Spectral gap of wires joined as a wheel with four spokes

The wires are AB, AC, AD, AE, BC, BE, CD, DE of length 1. The Hamiltonian is −d²/dx², with ψ continuous and outgoing slopes that add up to zero at each vertex, so λ₁ = 0. Bound the gap λ₂. Does an extra wire raise it or lower it?

Bounds are rounded outwards (lower ones down, upper ones up). Percentages and ratios come from the printed bounds.

No single cut disconnects the graph, so rearrangement compares it with a ring of the same length 8: λ₂ ≥ π²/16 ≥ 0.616.

From above, take ψ linear on each wire, with A = 0, B = 1, C = 0, D = −1, E = 0.

wire | ℓ | ∫ψ′² | ∫ψ | ∫ψ²
AB | 1 | 1 | 1/2 | 1/3
AC | 1 | 0 | 0 | 0
AD | 1 | 1 | −1/2 | 1/3
AE | 1 | 0 | 0 | 0
BC | 1 | 1 | 1/2 | 1/3
BE | 1 | 1 | 1/2 | 1/3
CD | 1 | 1 | −1/2 | 1/3
DE | 1 | 1 | −1/2 | 1/3
all | 8 | 6 | 0 | 2

Its mean is zero, so λ₂ ≤ 6/2 = 3.

On all such functions, ∫ψ′² − 2.7∫ψ² has the diagonal (0.4, 0.3, 0.3, 0.3, 0.3) and the off-diagonals −1.45 for ℓ = 1. Of its pivots 0.400, −4.96, 4.12, 0.578, 0.577, one is negative, so these functions' gap exceeds 2.7. The rest of a general ψ vanishes at the vertices, adds its energy without a cross term, and costs at least π². By Cauchy–Schwarz, 1/λ₂ ≤ 1/2.7 + 1/π², so λ₂ ≥ 2.120. Dividing the wires into equal elements, the same two arguments give:

length | nodes | lower | upper | width/upper | time
1 | 5 | 2.30 | 3.01 | 24% | 1 ms
1/2 | 13 | 2.43 | 2.60 | 6.5% | 1 ms
1/4 | 29 | 2.460 | 2.500 | 1.6% | 2 ms
1/8 | 61 | 2.4656 | 2.4754 | 0.40% | 3 ms

On a wire of length ℓ, a solution of energy k² is fixed by its end values, which allows an exact count. The number of levels below k² is Σ⌊kℓ/π⌋ plus the number of negative Gaussian pivots of the vertex matrix with diagonal Σ cot kℓ and off-diagonals −1/sin kℓ.

Here every kℓ is below π, so only the pivots count.

k | pivots, A to E | count
1.5707 | 0.00039, −2595, 2.00, 0.00058, 0.00058 | 1
1.5708 | −1.5×10⁻⁵, 68060, 2.00, −2.2×10⁻⁵, −2.2×10⁻⁵ | 3

The count alone gives 2.46709 ≤ λ₂ ≤ 2.46742, and its lower bound is 4.0 times the first one.

An extra wire adds both a connection and some length. The same count is repeated for five of the ten pairs of vertices, starting where the trial ψ differs most.

added | ℓ | trial ψ at its vertices | new λ₂ ≥ | new λ₂ ≤ | change of midpoint
BD | 1 | 1, −1 | 2.4674 | 2.4675 | unresolved
BD | 3 | 1, −1 | 1.1495 | 1.1496 | −53%
BD | 8 | 1, −1 | 0.24394 | 0.24395 | −90%
AD | 1 | 0, −1 | 2.3330 | 2.3331 | −5.4%
AD | 3 | 0, −1 | 1.0946 | 1.0947 | −56%
AD | 8 | 0, −1 | 0.24280 | 0.24281 | −90%
BE | 1 | 1, 0 | 2.0541 | 2.0542 | −17%
BE | 3 | 1, 0 | 1.0000 | 1.0001 | −59%
BE | 8 | 1, 0 | 0.23761 | 0.23762 | −90%
DE | 1 | −1, 0 | 2.0541 | 2.0542 | −17%
DE | 3 | −1, 0 | 1.0000 | 1.0001 | −59%
DE | 8 | −1, 0 | 0.23761 | 0.23762 | −90%
AE | 1 | 0, 0 | 2.3330 | 2.3331 | −5.4%
AE | 3 | 0, 0 | 1.0946 | 1.0947 | −56%
AE | 8 | 0, 0 | 0.24280 | 0.24281 | −90%

Among these, the largest fall is 90%, for BE of length 8 or DE of length 8.